The 5gπ level of BH⁵⁺ at R = 6 bohr

An electron in ℝ³ has H = −½Δ − 5/r_A − 1/r_B in atomic units, with A and B fixed 6 apart. In ξ = (r_A+r_B)/6 and η = (r_B−r_A)/6, 5gπ has axial angular momentum m = 1, no node in ξ and 3 nodes in η. We enclose the 5gπ eigenvalue E.

Bounds are rounded outwards (lower ones down, upper ones up). Gaps and percentages come from the printed numbers, unless stated otherwise.

At R = 0 the level is the 5g state of charge 6, at −18/25. 2pπ, 3dπ, 4fπ and 5gπ never cross, so at large R they end at −25/8 (n = 2 on A), −25/18 (n = 3 on A), −25/32 (n = 4 on A) and −1/2 (n = 5 on A), 5gπ with parabolic numbers n₁ = 0, n₂ = 3.

With E = −(1/18)p², 2r_Ar_B(H−E) splits into
X = −∂(ξ²−1)∂ + 1/(ξ²−1) + p²(ξ²−1) − 36ξ on ξ > 1 and Y = −∂(1−η²)∂ + 1/(1−η²) + p²(1−η²) − 24η on |η| < 1.
Let α be X's lowest eigenvalue, and β Y's fourth. Both grow with p, and they cancel at the p of 5gπ. So any p and λ with α ≥ λ ≥ −β prove E ≥ −(1/18)p², and the reverse inequalities prove the reverse.

For a lower bound take p = 3.75 and λ = −30.5, and put ν = 36/2p = 24/5 and x = 7.5(ξ−1). Expand in Laguerre functions, f = √x e^(−x/2) Σ cₖLₖ⁽¹⁾(x), whose squared norms go as the binomials C(k+1,1). X is the diagonal 15(k+1) − ν(ν−1) − 36, plus D†D with D = x d/dx + x/2 − 19/5, minus 3.75/(x+15). D†D is a sum of squares that link neighbouring k. The last term is −1/4 plus more squares, since f²x/(x+15) is the minimum of (f−d)² + xd²/15 over a second series d with coefficients dₖ. Dropping the squares that reach k ≥ 3 can only lower X + 30.5. It leaves a diagonal tail ≥ 36.0 and this form, exact in the proof and rounded here:
−8.99c₀² + 12.02c₁² + 63.03c₂² + (3.3c₀ + 2c₁)² + 2(2.3c₁ + 3c₂)² + 0.25(c₀ − d₀)² + 0.5(c₁ − d₁)² + 0.75(c₂ − d₂)² + 0.03333(d₀ − d₁)² + 0.1(d₁ − d₂)².
Gaussian elimination, here and below on the exact form, gives the pivots 0.283 (d₀), 1.93 (c₀), 0.629 (d₁), 4.27 (c₁), 0.833 (d₂), 36.8 (c₂). Each negative one counts an eigenvalue under λ, and with no negative pivot, α ≥ −30.5.

On series Σ (2l+1)uₗPₗ⁽¹⁾(η) of associated Legendre functions, Y − 30.5 has the form Σ C(l+1,2)[(2l+1)(l²+l−54.5)uₗ² + 24(l+2)(uₗ−uₗ₊₁)² + 14.0625(l+2)(l+3)(uₗ−uₗ₊₂)²/(2l+3)]. Dropping the squares that reach l ≥ 10 leaves a tail ≥ 55.5 and this symmetric 9×9 band matrix:
l | diagonal | to l+1 | to l+2 | pivot
1 | −51.75 | −72 | −33.75 | −51.8
2 | −247.0 | −288 | −120.5 | −147
3 | −462 | −720 | −281.3 | −44.2
4 | −287.5 | −1440 | −536.9 | 5982
5 | 1107 | −2520 | −908.7 | 2305
6 | 5094 | −4032 | −1418 | 2648
7 | 13703 | −6048 | −2085 | 4058
8 | 26816 | −8640 | – | 7392
9 | 41077 | – | – | 16751
With 3 negative pivots, β ≥ 30.5 and E ≥ −(1/18)(3.75)² ≥ −0.782.

For an upper bound keep every square, but set the coefficients with k ≥ 3 or l ≥ 10 to zero, which can only raise α and β. At p = 3.72, λ = −30.5 and ν = 150/31, X + 30.5 gives
−9.444c₀² + 10.87c₁² + 60.95c₂² + (3.339c₀ + 2c₁)² + 2(2.339c₁ + 3c₂)² + 3(1.339c₂)² + 0.25(c₀ − d₀)² + 0.5(c₁ − d₁)² + 0.75(c₂ − d₂)² + 0.03360(d₀ − d₁)² + 0.1008(d₁ − d₂)² + 0.2016d₂²,
which is about −10 at (d₀, c₀, d₁, c₁, d₂, c₂) = (9, 13, −2, −4, 0, 1), so α < −30.5. Y − 30.5 gives Σ C(l+1,2)[(2l+1)(l²+l−54.5)uₗ² + 24(l+2)(uₗ−uₗ₊₁)² + 13.8384(l+2)(l+3)(uₗ−uₗ₊₂)²/(2l+3)]:
l | diagonal | to l+1 | to l+2 | pivot
1 | −52.29 | −72 | −33.21 | −52.3
2 | −248.9 | −288 | −118.6 | −150
3 | −467.0 | −720 | −276.8 | −54.0
4 | −298.0 | −1440 | −528.4 | 4964
5 | 1088 | −2520 | −894.2 | 2184
6 | 5063 | −4032 | −1395 | 2402
7 | 13656 | −6048 | −2051 | 2845
8 | 29677 | −8640 | – | 672
9 | 56838 | – | – | −283884
With 4 negative pivots, β < 30.5 and E < −0.768.

Keeping N Laguerre and L Legendre terms, and tuning p, gives these bounds on E. The spreads are the distances between the two bounds on α, and on β, at the true p.
N | L | α spread | β spread | lower | upper | gap/(−E) | time
0 | 0 | – | – | −5.99 | none | – | 6 ms
2 | 5 | 0.9 | 13 | −1.14 | −0.68 | 59% | 8 ms
2 | 7 | 0.9 | 2 | −0.842 | −0.761 | 10% | 9 ms
3 | 9 | 0.01 | 0.05 | −0.7755 | −0.7736 | 0.25% | 9 ms
4 | 11 | 5×10⁻⁶ | 0.0003 | −0.7738554 | −0.7738466 | 0.0011% | 10 ms
4 | 13 | 5×10⁻⁶ | 5×10⁻⁷ | −0.77384727 | −0.77384708 | 2.5×10⁻⁵% | 10 ms
5 | 13 | 9×10⁻⁹ | 5×10⁻⁷ | −0.773847149 | −0.773847130 | 2.5×10⁻⁶% | 10 ms
The first row, with no squares, solves 4p + 18/p − 324/p² = 40.25. With long cuts but one whole group of squares omitted, the bound is −2.02 without 24(1−η) (161% too low), −1.32 without p²(1−η²) (71% too low), −1.01 without D†D (31% too low) and −0.7753 without the differences of the dₖ (0.19% too low).

Uncertified, the eigenfunctions of X and Y for 5gπ have ⟨ξ⟩ = 1.452, ⟨ξ²⟩ = 2.195, ⟨η⟩ = −0.249 and ⟨η²⟩ = 0.441. So ⟨1/r_A⟩ = (1/3)(1.452 − 0.249)/(2.195 − 0.441) = 0.229, ⟨1/r_B⟩ = (1/3)(1.452 + 0.249)/(2.195 − 0.441) = 0.323. Their unrounded values give ⟨−½Δ⟩ = 0.692 and, by the virial theorem, dE/dR = 0.014.

Going through the components of 5g, cuts that reach a gap of 0.01% before rounding give:
level | ξ, η nodes | p | N | L | E
5gσ | 0, 4 | 4.2 | 4 | 12 | [−0.96293, −0.96289]
5gπ | 0, 3 | 3.7 | 4 | 11 | [−0.77386, −0.77384]
5gδ | 0, 2 | 3.5 | 4 | 10 | [−0.69414, −0.69413]
5gφ | 0, 1 | 3.4 | 4 | 8 | [−0.65534, −0.65530]
5gγ | 0, 0 | 3.4 | 3 | 7 | [−0.63228, −0.63226]
This proves 5gσ < 5gπ < 5gδ < 5gφ < 5gγ.